Classical Heisenberg spins on the fcc lattice of corners and face centres, with J₁, J₁′, J₂ and J₂″

The infinite fcc lattice of corners and face centres consists of the integer points (x, y, z) with no odd coordinate (type A) or two (type B), with metric R² = x² + y² + z². Each site has a classical unit vector S in three dimensions, and H = Σ J Sᵢ·Sⱼ, counting each pair once, with couplings labelled by symmetry class.

class | R² | example | pairs per site
1 | 2 | (0,0,0) to (1,1,0), A–B | 3
1′ | 2 | (1,1,0) to (1,0,1), B–B | 3
2 | 4 | (−1,1,0) to (1,1,0), B–B, ends share 2 class-1 neighbours | 3/2
2″ | 4 | (0,1,1) to (2,1,1), B–B, ends share no class-1 neighbours | 3/4

Bound the ground-state energy per site, E₀, for (J₁, J₁′, J₂, J₂″) = (8, 7, −4, 1), (6, 5, 6, 3), (−4, −1, 2, 1) and (−12, 9, 8, −10).

Decimal bounds are rounded outwards (lower ones down, upper ones up). Gaps come from the printed bounds.

The Luttinger–Tisza method relaxes |S| = 1 on every site to ⟨|S|²⟩ = 1 on average. The energy is then a quadratic form in Fourier modes, so E₀ ≥ min λ(k), where λ is the lowest eigenvalue of Λ = ½ Σ J e^(ik·r), summed over the separations r from one sublattice to another. Here k·r = ux + vy + wz, and the sublattices are those of (0,0,0), (0,1,1), (1,0,1) and (1,1,0). The nonzero upper entries are
Λ₁₂ = 2J₁ cos v cos w
Λ₁₃ = 2J₁ cos u cos w
Λ₁₄ = 2J₁ cos u cos v
Λ₂₂ = J₂(cos 2v + cos 2w) + J₂″ cos 2u
Λ₂₃ = 2J₁′ cos u cos v
Λ₂₄ = 2J₁′ cos u cos w
Λ₃₃ = J₂(cos 2u + cos 2w) + J₂″ cos 2v
Λ₃₄ = 2J₁′ cos v cos w
Λ₄₄ = J₂(cos 2u + cos 2v) + J₂″ cos 2w

Symmetric points of the zone, with some exact eigenvalues, are:
k₁ = (0°, 0°, 0°): 2J₂ + J₂″ − 2J₁′ (×2), and two more
k₂ = (90°, 0°, 0°): J₂″ − 2J₁′, 2J₁′ + J₂″, and two more
k₃ = (90°, 90°, 0°): −J₂″ (×2), J₂″ − 2J₂, 0
k₄ = (90°, 90°, 90°): −2J₂ − J₂″ (×3), 0

For (8, 7, −4, 1), in terms of each class's mean C = ⟨Sᵢ·Sⱼ⟩, the energy per site is E = 24C₁ + 21C₁′ − 6C₂ + (3/4)C₂″ ≥ −207/4. A squared sum of the spins a, b, c, … of a cluster is never negative, and averaging it over the cluster's symmetry images constrains these means. Brackets give the classes of its pairs. Elaborate squares can do better than simple ones, but are listed only where they match the best bound from λ.
On the regular tetrahedron a (0,0,0), b (1,1,0), c (1,0,1), d (0,1,1) [ab, ac, ad in class 1; bc, bd, cd in 1′], L₁ = ⟨|2a + b + c + d|²⟩ = 7 + 12C₁ + 6C₁′ ≥ 0.
On the sites of L₁, ⟨|a + b + c + d|²⟩ = 4 + 6C₁ + 6C₁′, so L₂ = 2 + 3C₁ + 3C₁′ ≥ 0.
On the regular octahedron a (1,1,0), b (1,0,1), c (0,1,1), d (2,1,1), e (1,2,1), f (1,1,2) [ab, ac, ad, ae, bc, bd, bf, ce, cf, de, df, ef in 1′; af, be, cd in 2″], ⟨|a + b + c + d + e + f|²⟩ = 6 + 24C₁′ + 6C₂″, so L₃ = 1 + 4C₁′ + C₂″ ≥ 0. So E + 87/4 = L₁ + 4L₂ + (3/4)L₃ + 6(1 − C₂) ≥ 0.
In floating point, λ = −21, −21.1208, −1, 0 at the symmetric points. The least found is −21.1208, at k₂. A grid of N steps along each reciprocal period misses at most B(2π/N)²/8, where B sums bounds on Λ's second derivatives in those phases. With B = 69/2, the grids N = 8, 64, 8192 (refined only where needed, in interval arithmetic) each have the least λ = −21.12077, and so prove E₀ ≥ −23.8, −21.163, −21.1208, in 0.8 s. The eigenvector at (90°, 0°, 0°) would need |S|² = (1.46, 2.54, 0, 0) on the sublattices.
Lyons and Kaplan fix ⟨|S|²⟩ on each type of site, so a shift of Λ’s diagonal that sums to zero costs unit spins nothing. Adding 1/4 on A and −1/12 on B lifts the least λ to −253/12, at k₁ and k₂. With B = 69/2, the grid N = 8192 has the least λ = −253/12, and so proves E₀ ≥ −21.0834, in 0.9 s.
Coplanar spins at azimuth k·r + φ on the site at r (one φ for each sublattice), with k = (0°, 0°, 0°), φ = (0°, 180°, 94.1°, −94.1°), all at polar angle 90° (as whenever none is given), have C = (−0.38100, −0.28226, 1, 1) and E ≤ −20.3214. Coplanar spins with k = (90°, 0°, 0°), φ = (0°, 180°, 0°, 180°) and polar angles (90°, 90°, 180°, 0°) have C = (−1/3, −1/3, 1, 1/3) and E = −83/4. Noncoplanar spins, optimized in the 32-site cell with periods (4,0,0), (0,4,0), (0,0,4) (directions not listed), have C = (−0.44441, −0.20375, 1, −0.18499) and E ≤ −21.0833. So −21.0834 ≤ E₀ ≤ −21.0833. Relative to the size of the upper bound, the gaps were 145% (bonds), 3.2% (squares), 0.18% (Luttinger–Tisza) and 0.00047% (Lyons–Kaplan, all from the grid and rounding).

For (6, 5, 6, 3), E = 18C₁ + 15C₁′ + 9C₂ + (9/4)C₂″ ≥ −177/4.
On the square a (1,0,1), b (0,1,1), c (2,1,1), d (1,2,1) [ab, ac, bd, cd in 1′; ad, bc in 2″], ⟨|a − b − c + d|²⟩ = 4 − 8C₁′ + 4C₂″, so L₄ = 1 − 2C₁′ + C₂″ ≥ 0.
On a (1,0,−1), b (1,−1,0), c (0,0,0), d (1,1,0), e (1,0,1) [ac, bc, cd, ce in 1; ab, ad, be, de in 1′; ae, bd in 2], L₅ = ⟨|a + b + c + d + e|²⟩ = 5 + 8C₁ + 8C₁′ + 4C₂ ≥ 0. So E + 27/2 = (3/2)L₄ + (9/4)L₅ + (3/4)(1 + C₂″) ≥ 0.
Here λ = −9.6708, −8.3160, −9, −15 at the symmetric points. The least found is −15, at k₄. That is weaker than the bound so far.
Adding −477/100 on A and 159/100 on B lifts the least λ to −13.4100, at k₁ and k₄. With B = 69/2, the grid N = 8192 has the least λ = −13.4100, and so proves E₀ ≥ −13.4101, in 0.7 s.
Collinear spins with k = (90°, 90°, 90°), φ = (0°, 180°, 180°, 0°) have C = (0, 0, −1, −1) and E = −45/4. Coplanar spins with k = (90°, 90°, 90°), φ = (0°, 180°, 0°, 0°) and polar angles (0°, 103.9°, 103.9°, 103.9°) have C = (−0.240228, 0.057710, −0.884581, −0.884581) and E ≤ −13.4099. So −13.4101 ≤ E₀ ≤ −13.4099. The gaps were 230% (bonds), 0.67% (squares) and 0.0015% (Lyons–Kaplan, all from the grid and rounding).

For (−4, −1, 2, 1), E = −12C₁ − 3C₁′ + 3C₂ + (3/4)C₂″ ≥ −75/4.
On (0,0,0), (−1,1,0), (1,1,0) [ab, ac in 1; bc in 2], ⟨|2a − b − c|²⟩ = 6 − 8C₁ + 2C₂, so L₆ = 3 − 4C₁ + C₂ ≥ 0. So E + 45/4 = (3/4)L₄ + 3L₆ + (3/2)(1 − C₁′) ≥ 0.
Here λ = −13.3654, −6.6394, −3, −5 at the symmetric points. The least found is −13.3654, at k₁. That is weaker than the bound so far. The eigenvector at (0°, 0°, 0°) would need |S|² in about the ratio 1 : 0.31 : 0.31 : 0.31 on the sublattices.
Adding 51/4 on A and −17/4 on B lifts the least λ to −45/4, at k₁.
Collinear spins with k = (0°, 0°, 0°), φ = (0°, 0°, 0°, 0°) have C = (1, 1, 1, 1) and E = −45/4. So E₀ = −45/4. The gaps were 67% (bonds) and 0 (squares).

For (−12, 9, 8, −10), E = −36C₁ + 27C₁′ + 12C₂ − (15/2)C₂″ ≥ −165/2.
On the sites of L₅, ⟨|a + b − 2c + d + e|²⟩ = 8 − 16C₁ + 8C₁′ + 4C₂, so L₇ = 2 − 4C₁ + 2C₁′ + C₂ ≥ 0.
On the sites of L₁, ⟨|b + c + d − a|²⟩ = 4 − 6C₁ + 6C₁′, so L₈ = 2 − 3C₁ + 3C₁′ ≥ 0.
On the sites of L₅, L₉ = ⟨|a + b − c + d + e|²⟩ = 5 − 8C₁ + 8C₁′ + 4C₂ ≥ 0. So E + 223/8 = (9/2)L₇ + L₈ + (15/8)L₉ + (15/2)(1 − C₂″) ≥ 0.
Here λ = −25.5725, −28, −26, −6 at the symmetric points. The least found is −28, at k₂. That is weaker than the bound so far. The eigenvector at (90°, 0°, 0°) would need |S|² = (0, 0, 2, 2) on the sublattices.
Adding −249/100 on A and 83/100 on B lifts the least λ to −27.1742, at k₁. With B = 57, the grid N = 8192 has the least λ = −27.1742, and so proves E₀ ≥ −27.1743, in 0.4 s. The eigenvector at (0°, 0°, 0°) would need |S|² = (2.9572, 0.3476, 0.3476, 0.3476) on the sublattices.
Coplanar spins with k = (−90°, 0°, 0°), φ = (0°, 0°, 180°, 0°) have C = (1/3, −1/3, 1/3, 1/3) and E = −39/2. Coplanar spins with k = (0°, 0°, 90°), φ = (0°, 180°, 0°, 180°) and polar angles (0°, 83.4°, 83.4°, 0°) have C = (0.40996, −0.24790, 0.34214, 1) and E ≤ −24.8461. Noncoplanar spins, optimized in the 32-site cell with periods (4,0,0), (0,4,0), (0,0,4) (directions not listed), have C = (0.339459, −0.300447, 0.062248, 1) and E ≤ −27.0856. So −27.1743 ≤ E₀ ≤ −27.0856. The gaps were 205% (bonds), 2.9% (squares) and 0.33% (Lyons–Kaplan).